Ising model on the two-sublattice bcc lattice, with J₁, J₂ and J₃′

The infinite two-sublattice bcc lattice consists of the integer points (x, y, z) with all three coordinates even (type A) or all odd (type B), with metric R² = x² + y² + z². Each site has a spin σ = ±1, and H = Σ J σᵢσⱼ, counting each pair once, with couplings labelled by symmetry class.

class | R² | example | pairs per site
1 | 3 | (0,0,0) to (1,1,1), A–B | 4
2 | 4 | (0,0,0) to (2,0,0), A–A | 3/2
3′ | 8 | (−1,−1,1) to (1,1,1), B–B | 3

Bound the ground-state energy per site, E₀, for (J₁, J₂, J₃′) = (10, 9, 7), (4, −3, 3), (5, 1, 4) and (4, 4, 1).

With spatial averages C = ⟨σᵢσⱼ⟩, the energy per site is E = 4J₁C₁ + (3/2)J₂C₂ + 3J₃′C₃′. An inequality that holds in every state of a small cluster can be averaged over all the cluster's symmetry images. That makes it a linear constraint on these moments in any configuration, periodic or not. Below, a, b, c, … are the values on a cluster's sites, in order, and brackets give the classes of their pairs. Each step adds a constraint that the last optimum violates, and minimizes E again. The steps were picked from a wider search, with the final certificate known.

For (10, 9, 7), E = 40C₁ + (27/2)C₂ + 21C₃′. Term by term, E ≥ −149/2 at the moments (C₁, C₂, C₃′) = (−1, −1, −1).
On the triangle a (0,0,0), b (−1,−1,1), c (1,1,1) [ab, ac in class 1; bc in 3′], ⟨(a+b+c)²⟩ = 3 + 4C₁ + 2C₃′ ≥ 1, as the sum is odd, so L₁ = 1 + 2C₁ + C₃′ ≥ 0. It was −2 at the last optimum; now linear programming gives E ≥ −69/2 at (0, −1, −1).
On the equilateral triangle a (1,1,−1), b (1,−1,1), c (−1,1,1) [all pairs in class 3′], (a+b+c)² ≥ 1 gives L₂ = 1 + 3C₃′ ≥ 0. It was −2; now E ≥ −203/6 at (−1/3, −1, −1/3).
On (0,0,0), (2,0,0), (1,1,1) [ac, bc in 1; ab in 2], (a+b+c)² ≥ 1 gives L₃ = 1 + 2C₁ + C₂ ≥ 0. It was −2/3; now E ≥ −149/6 at (−1/3, −1/3, −1/3).
On the centred tetrahedron a (−1,−1,−1), b (1,1,−1), c (0,0,0), d (1,−1,1), e (−1,1,1) [ac, bc, cd, ce in 1; ab, ad, ae, bd, be, de in 3′], ⟨(a+b+c+d+e)²⟩ = 5 + 8C₁ + 12C₃′ ≥ 1, so L₄ = 1 + 2C₁ + 3C₃′ ≥ 0. It was −2/3; now E ≥ −41/2 at (0, −1, −1/3).
The certificate is E + 41/2 = 13L₃ + 7L₄ + (1/2)(1 + C₂), in which no term is negative. From above, a search of periodic cells suggests σ = −1 only at (0,0,0), (1,1,1), (0,2,2), (1,1,3), with periods (2,0,2), (2,0,−2), (0,4,0) (8-site cell). Per cell 16 of 32, 12 of 12 and 16 of 24 pairs are antiparallel, which matches the optimum, so E₀ = −41/2.
Relative to the ordering energy (a uniformly random configuration’s energy minus this one’s), 41/2, the gap went 263%, 68%, 65%, 21%, 0, and dropping one constraint reopens it to 63% (L₃) or 21% (L₄). For general couplings the multipliers are 2J₁ − J₃′ on L₃, J₃′ on L₄ and (3J₂ + 2J₃′ − 4J₁)/2 on (1 + C₂). Varying J₃′ alone, the proof holds for 13/2 ≤ J₃′ ≤ 20.

For (4, −3, 3), E = 16C₁ − (9/2)C₂ + 9C₃′. With L₁ to L₄, E ≥ −25/2 at (−1/2, 1, 0).
The certificate is E + 25/2 = (15/2)L₁ + (1/2)L₄ + (9/2)(1 − C₂). Take σ = −1 only at (1,1,1), (1,3,1), (1,1,3), with periods (2,2,2), (2,−2,2), (−2,2,2) (8-site cell). Per cell 24 of 32, 0 of 12 and 12 of 24 pairs are antiparallel, which matches the optimum, so E₀ = −25/2.
Relative to the ordering energy, 25/2, dropping one constraint reopens the gap to 40% (L₁) or 2.7% (L₄). As C₃′ = −(1/2)L₁ + (1/2)L₄, any configuration within ε of E₀ has −(1/15)ε ≤ C₃′ ≤ ε.

For (5, 1, 4), E = 20C₁ + (3/2)C₂ + 12C₃′. With L₁ to L₄, E ≥ −10 at (−1/2, 0, 0).
On a (1,1,−1), b (0,0,0), c (2,0,0), d (1,−1,1), e (−1,1,1) [ab, ac, bd, be, cd in 1; bc in 2; ad, ae, de in 3′; ce in a further class 4, with R² = 11], ⟨(a+b+c+d+e)²⟩ = 5 + 10C₁ + 2C₂ + 6C₃′ + 2C₄ ≥ 1, so 2 + 5C₁ + C₂ + 3C₃′ + C₄ ≥ 0. On a (1,1,−1), b (0,0,0), c (0,2,0), d (1,1,1), e (3,1,1) [ab, ac, bd, cd in 1; bc in 2; ad, de in a further class 2′, with R² = 4; ae in 3′; be, ce in 4], ⟨(a+b+c+d−e)²⟩ = 5 + 8C₁ + 2C₂ − 2C₃′ − 4C₄ ≥ 1, so 2 + 4C₁ + C₂ − C₃′ − 2C₄ ≥ 0. Adding these two with weights 2 and 1 cancels C₄ and leaves L₅ = 6 + 14C₁ + 3C₂ + 5C₃′ ≥ 0. It was −1; now E ≥ −19/2 at (−1/2, 1/3, 0).
The certificate is E + 19/2 = 5L₁ + (3/2)L₄ + (1/2)L₅. Take σ = −1 only where 3y + z ≡ 0, 2 mod 8 (8-site cell). Per cell 24 of 32, 4 of 12 and 12 of 24 pairs are antiparallel, which matches the optimum, so E₀ = −19/2.
Relative to the ordering energy, 19/2, the gap went 5.3%, 0, and dropping one constraint reopens it to 13% (L₁), 11% (L₄) or 5.3% (L₅). The simpler choice of σ = +1 on type A and σ = −1 on type B has moments (−1, 1, 1), so the certificate's nonzero term is L₄ = 2, and it lies (3/2)·2 = 3 above the lower bound.

For (4, 4, 1), E = 16C₁ + 6C₂ + 3C₃′. With L₁ to L₅, E ≥ −53/7 at (−2/7, −3/7, −1/7).
On a (1,1,−1), b (0,0,0), c (2,0,0), d (0,2,0), e (2,2,0), f (1,−1,1), g (−1,1,1), k (1,1,1), l (3,1,1), m (0,0,2), o (2,0,2), p (0,2,2), r (2,2,2), add these lines, whose means follow the arrows:
  2(ab + ac + bf + cf) + ad + ae + bg + cl + dg + dk + ek + el + fm + fo + gm + gp + km + ko + lo + lr → 24C₁
  2bc + bd + bm + ce + co + de + mo → 8C₂
  2af + ag + al + fg + fl → 6C₃′
  be + bo + cd + cm + dm + eo − (bp + cr + dr + ep + mr + op) → 0, in a further class 3, with R² = 8
  am + ao + bl + cg + df + ef − (ap + ar + fp + fr + gr + lp) → 0, in class 4
  do + em − (br + cp) → 0, in a further class 5, with R² = 12
Over 2¹³ states the least sum is −10, so L₆ = 5 + 12C₁ + 4C₂ + 3C₃′ ≥ 0. It was −4/7; now E ≥ −7 at (−1, 1, 1).
The certificate is E + 7 = 2L₃ + L₆. Take σ = +1 on type A and σ = −1 on type B. Per cell 8 of 8, 0 of 3 and 0 of 6 pairs are antiparallel, which matches the optimum, so E₀ = −7.
Relative to the ordering energy, 7, the gap went 8.2%, 0, and dropping one constraint reopens it to 19% (L₃) or 8.2% (L₆). For general couplings the multipliers are (12J₁ − 9J₂ − 12J₃′)/2 on L₁, (16J₁ − 9J₂ − 24J₃′)/2 on L₃ and (3J₂ + 6J₃′ − 4J₁)/2 on L₆. Varying J₃′ alone, the proof holds for 2/3 ≤ J₃′ ≤ 1. Above 1 the structure is beaten by σ = −1 only at (0,0,0), (1,1,1), (0,2,2), (1,1,3), with periods (2,0,2), (2,0,−2), (0,4,0) (8-site cell), with moments (0, −1, −1/3).

The searches whose results were kept took 0.3 s, with candidate clusters and inequalities already listed.